Relaxation rate of a birth–death process with saturable gain

A count n = 0, 1, 2, … rises by one at rate b(n) = n(n − 1) + 6(n + 1)/(n + 7) (pairwise autocatalysis + saturable gain) and falls by one at rate d(n) = 0.1n(n − 1)(n − 2) + 0.25n(n + 2) (three-body loss + recombination with an excess partner). Bound the generator's gap Δ, with no cut-off on n.

Bounds are rounded outwards (lower ones down, upper ones up), and the constant B in Hardy's inequality is rounded up. Percentages come from the printed bounds.

For any observable f, the differences f(n+1) − f(n) decay under a tridiagonal matrix whose row n is −d(n), a(n) = b(n) + d(n+1), −b(n+1). Constants drop out, so its lowest level is Δ. A positive trial vector with successive ratios v(n) gives Chen's Barta-type bound Δ ≥ inf κ(n), κ = a(n) − d(n)/v(n−1) − b(n+1)v(n).
With v = 1, κ = (6n⁴ + 54n³ − 189n² − 1791n + 120)/[20(n + 7)(n + 8)], and runs 3/28, −1.25, −2.05, −2.28, −1.92, −51/52, …. Its least value is at n = 3, and gives no bound.

From π(n+1)/π(n) = b(n)/d(n+1), the equilibrium π runs 0.1139, 0.1301, 0.0976, 0.0897, 0.0897, 0.0896, 0.0859, 0.0776, 0.0658, 0.0522, 0.0388, 0.0270, 0.0177, 0.0109, 0.0064, 0.0035, …, with median 4 and peaks at 1 and 4. Hardy's inequality gives Δ ≥ 1/(4B), where B is the largest product of a tail's probability and the resistance Σ1/(πb) between it and the median. From the unrounded π, the largest on each side are 0.244 × 9.01 for n ≤ 1 and 0.389 × 1.24 for n ≥ 6. So Δ ≥ 1/(4 × 2.2) ≥ 0.113.

To force κ ≥ x, take p(n) = b(n+1)v(n) from the pivots p(n) = a(n) − x − b(n)d(n)/p(n−1). Long values of b, d and a are shown to five digits, but used unrounded:
n | b | d | a | p at x = 0.44, rounded down | at 0.45, up
0 | 6/7 | 0 | 45/28 | 1.167 | 1.158
1 | 1.5 | 0.75 | 3.5 | 2.095 | 2.079
2 | 4 | 2 | 8.35 | 4.091 | 4.052
3 | 8.4 | 4.35 | 16.8 | 7.428 | 7.333
4 | 162/11 | 8.4 | 1297/44 | 12.38 | 12.16
5 | 23 | 14.75 | 47 | 19.15 | 18.66
6 | 432/13 | 24 | 3639/52 | 27.89 | 26.8
7 | 318/7 | 36.75 | 3466/35 | 38.72 | 36.29
8 | 59.6 | 53.6 | 134.75 | 51.8 | 46.28
9 | 75.75 | 75.15 | 177.75 | 67.41 | 54.3
10 | 1596/17 | 102 | 15547/68 | 86.13 | 51.83
11 | 114 | 134.75 | 288 | 109.2 | −8.832
12 | 2586/19 | 174 | 356.46 | 139.1 | –
13 | 160.2 | 220.35 | 434.6 | 180.3 | –
14 | 1304/7 | 274.4 | 14645/28 | 239 | –
15 | 2358/11 | 336.75 | 6846/11 | – | –
As p(14) ≥ b(15), continue with v = 1. Then κ(15 + j) − 0.44 ≥ (30j⁴ + 2070j³ + 51661j² + 547965j + 2061386)/[100(j + 22)(j + 23)] ≥ 0, so Δ ≥ 0.44. The pivot −8.832 shows that a finite block has a level at or below 0.45, so Δ ≤ 0.45.

The same two tests, with x optimized:
pivots kept | tail v | Δ ≥ | Δ ≤ | width over the best upper bound | seconds
3 | 1 | none | 0.881 | – | 0.1
6 | 1 | none | 0.565 | – | 0.2
9 | 1 | 0.242 | 0.475 | 53% | 0.2
13 | 1 | 0.4380 | 0.4459 | 1.8% | 0.2
16 | 1 | 0.44189 | 0.44266 | 0.17% | 0.2
19 | 1 | 0.442167 | 0.442226 | 0.013% | 0.2
22 | 1 | 0.442183 | 0.442187 | <0.001% | 0.2

So 0.442183 ≤ Δ ≤ 0.442187, a width of under 0.001% of the upper bound. Hardy reaches 26% of that bound. The test function n has ⟨b⟩/Var n ≈ 32.9/12.9, about 5.77 times that bound (uncertified).